Hydrogen in a slit ball with a Robin wall: Temple and Lehmann bounds

In atomic units, H = −½∇² − 1/r acts in the 3D continuum region r < 3, 0 < φ < 2π, with ∂ψ/∂r = 0.25ψ at r = 3 and ψ = 0 on the flat part of the boundary. The wave function is regular at r = 0. Enclose E, the second level with the angular factor (sin θ)^(1/2) sin(φ/2). Levels are counted within that sector.

Bounds, including intermediate ones, are rounded outwards (lower ones down, upper ones up). Gaps and percentages come from the printed numbers.

If E < ρ ≤ E₃, the third level, then (H − E)(H − ρ) ≥ 0. That gives Temple's E ≥ ⟨H⟩ − variance/(ρ − ⟨H⟩) whenever ⟨H⟩ < ρ. A polynomial with two nodes whose local energy Hψ/ψ is proved to exceed 2.93 shows that E₃ does too. Rounding down, take ρ = 2.9.

The angular factor is an eigenfunction of the angular Laplacian with eigenvalue −3/4. Put r = 3x and write the radial function as r^(1/2) f(x). On 0 < x < 1,
  Hf = [−x f″ − 3f′ − 6f]/(18x).
The measure is x³ dx, and f needs f′(1) = (1/4)f(1). The first three basis functions are
  f₁ = 3 + x,  Hf₁ = −(7/6)/x − 1/3
  f₂ = 7x − 3x²,  Hf₂ = −(7/6)/x − 1 + x
  f₃ = 11x² − 7x³,  Hf₃ = −44/9 + (13/6)x + (7/3)x²
i, j | ⟨fᵢ, fⱼ⟩ | ⟨fᵢ, Hfⱼ⟩ | ⟨Hfᵢ, Hfⱼ⟩
1, 1 | 217/60 | −71/40 | 209/216
1, 2 | 361/105 | −197/120 | 499/540
2, 2 | 79/24 | −421/280 | 107/120
1, 3 | 179/56 | −89/60 | 5561/6480
2, 3 | 37/12 | −3383/2520 | 5453/6480
3, 3 | 1049/360 | −1181/1008 | 683/810

The 2×2 secular equation 59526ε² − 5495ε − 18508 = 0 has roots −0.51335 and 0.60567 (rounded up), so E ≤ 0.60567. Lehmann's vector, which maximizes the Temple bound, is near
  f = 31f₁ − 33f₂ = 93 − 200x + 99x²,
  Hf = (7/3)/x + 68/3 − 33x,
with ⟨H⟩ = 13176/21755 ≈ 0.60565 and variance 0.02802. Subtracting 0.02802/2.294 ≈ 0.01221 gives E ≥ 0.5934.
The 3×3 secular equation 57042ε³ − 177210ε² − 2965ε + 52998 = 0 has roots −0.51381, 0.59834 and 3.0222 (rounded up), so E ≤ 0.59834. Lehmann's vector is near
  f = 17f₁ − 19f₂ + f₃ = 51 − 116x + 68x² − 7x³,
  Hf = (7/3)/x + 76/9 − (101/6)x + (7/3)x²,
with ⟨H⟩ = 20971/34900 ≈ 0.600888 and variance 0.01699. Subtracting 0.01699/2.299 ≈ 0.007390 gives E ≥ 0.59349.

More polynomials close the gap, which is given relative to Δ = E₃ − E ≈ 2.34:
functions | Ritz upper | Temple with Ritz's vector | Lehmann lower | gap/Δ | seconds
2 | 0.606 | 0.593 | 0.593 | 0.0056 | 0.002
3 | 0.5984 | 0.5933 | 0.5938 | 0.0020 | 0.004
4 | 0.596963 | 0.596822 | 0.596928 | 1.5e-5 | 0.004
5 | 0.5969412 | 0.5969367 | 0.5969381 | 1.3e-6 | 0.005
7 | 0.59694081608 | 0.59694081540 | 0.59694081564 | 1.9e-10 | 0.009

At ρ = 2.9, raising the lower bound from 0.5938 to 0.59694081564 closes 68% of the 3-function gap.

Local-energy bounds on the same level as the outer wall moves:
outer wall's r | lower | upper
2.1 | 1.8056 | 1.8057
2.7 | 0.8567 | 0.8568
3 | 0.5969 | 0.5970
3.9 | 0.1767 | 0.1768